Ground-state energy in 3 dimensions of matter with the softened repulsion 1/(r² + 1)³

Identical classical particles lie in 3 dimensions at mean density 1, with the pair energy v(r) = 1/(r² + 1)³. Bound e₀, the infimum of the energy per particle e over all periodic configurations, with any cell and any number of particles in it.

Bounds are rounded outwards (lower ones down, upper ones up). Gaps come from the printed bounds.

The potential is a mixture of Gaussians, v = ∫ exp(−τr²) dμ with dμ = τ² exp(−τ) dτ/Γ(3). Each is positive and has a positive transform, so it contributes at least the larger of 0 and [(π/τ)^(3/2) − 1]/2. So split v at τ = π into the narrow part s and the wide part w, with ŵ(k) = ∫₀^π (π/τ)^(3/2) exp(−π²k²/τ) dμ. Poisson summation gives
e = b + ½ Σ n s(r) + ½ Σ m ŵ(k),
where n is the mean number of partners at distance r, m ≥ 0 is the Bragg intensity at |k| > 0 (1 for each reciprocal vector of a lattice), and transforms use exp(−2πik·x). Both sums are nonnegative, as in Onsager's argument, so e₀ ≥ b = [ŵ(0) − w(0)]/2 ≈ (2.224074 − 0.607773)/2, which rounds down to 0.808150.

Crystals, with both sums taken over all shells and their tails bounded:
crystal | first two r (n) | ½ Σ n s | first two k (m) | ½ Σ m ŵ | e, at most
bcc | 1.091 (8), 1.26 (6) | 0.01450 | 1.122 (12), 1.587 (6) | 0.02017 | 0.84282
fcc | 1.122 (12), 1.587 (6) | 0.01437 | 1.091 (8), 1.26 (6) | 0.02045 | 0.84297
ideal hcp | 1.122 (12), 1.587 (6) | 0.014372 | 1.029 (1.5), 1.091 (2) | 0.020480 | 0.84301
A15 | 1 (1.5), 1.118 (6) | 0.015119 | 1 (1.5), 1.118 (6) | 0.021504 | 0.84478
simple cubic | 1 (6), 1.414 (12) | 0.019928 | 1 (6), 1.414 (12) | 0.029564 | 0.85765
diamond | 0.866 (4), 1.414 (12) | 0.03409 | 0.866 (4), 1.414 (12) | 0.05524 | 0.89748

The sums can't both be small. For any radial Schwartz function g, Σ n g(r) − Σ m ĝ(k) = ĝ(0) − g(0), so g ≤ s and ĝ ≥ −ŵ give Cohn and Kumar's bound e₀ ≥ b + [ĝ(0) − g(0)]/2. One shell, the same in r and k, satisfies this identity for every cubic in x = πr² times e⁻ˣ if 8x² − 42x + 35 = 0 and n = m = eˣ/((4/3)x − 1). The larger root is x = 4.211, so r = 1.1578 and n = 14.61. A cubic can thus gain at most (14.61/2)(0.001769 + 0.002445), which rounds up to 0.0308. With x = πr² and y = πk², the transform takes x, x², x³ times e⁻ˣ to 1.5 − y, 3.75 − 5y + y², 13.125 − 26.25y + 10.5y² − y³ times e⁻ʸ. So
g = (−0.0639 + 0.01514x + 0.02806x² − 0.00507x³) e⁻ˣ has
ĝ = (−0.00250875 − 0.0223525y − 0.025175y² + 0.00507y³) e⁻ʸ.
Interval arithmetic proves both inequalities for this pair, which gains 0.030695625: e₀ ≥ 0.8388.

Optimized polynomials, verified in the same way. Gaps are relative to the correlation energy, 0.3909, by which the upper bound undercuts the 1.2337 of uncorrelated particles. The shells (uncertified) are the first with a weight over 0.001 in the relaxed optimum, the cheapest n, m ≥ 0 that obey Poisson's formula to that degree. No configuration need have them.
degree | r (n) | k (m) | lower bound | gap | seconds
3 | 1.158 (14.6) | 1.158 (14.6) | 0.83893 | 1.0% | 0.1
7 | 1.144 (13.5), 1.918 (33.5) | 1.144 (13.5), 1.918 (33.5) | 0.84042 | 0.61% | 0.2
11 | 1.142 (13.4), 1.886 (27.8) | 1.142 (13.4), 1.886 (27.8) | 0.84054 | 0.58% | 0.2
19 | 1.142 (13.4), 1.871 (25) | 1.142 (13.4), 1.871 (25) | 0.84059 | 0.57% | 0.3
31 | 1.142 (13.4), 1.871 (24.9) | 1.142 (13.4), 1.871 (24.9) | 0.84059 | 0.57% | 0.4
So 0.84059 ≤ e₀ ≤ 0.84282.

On the bcc crystal, the slack n (s − g)/2 or m (ŵ + ĝ)/2 of the last g is shared as 25.0% at r = 1.091, 37.4% at r = 1.26, 2.5% at r = 1.782, 5.5% at k = 1.122, 26.6% at k = 1.587, 1.0% at k = 1.944 and 2.0% farther out.

With the g of degree 31, Σ n (s − g) is at most twice the gap of 0.00223 in any configuration at least as good as the best crystal here. For r ≤ 0.9, s − g ≥ 0.0068, so a particle averages at most 0.66 partners there, where an ideal gas has 3.1.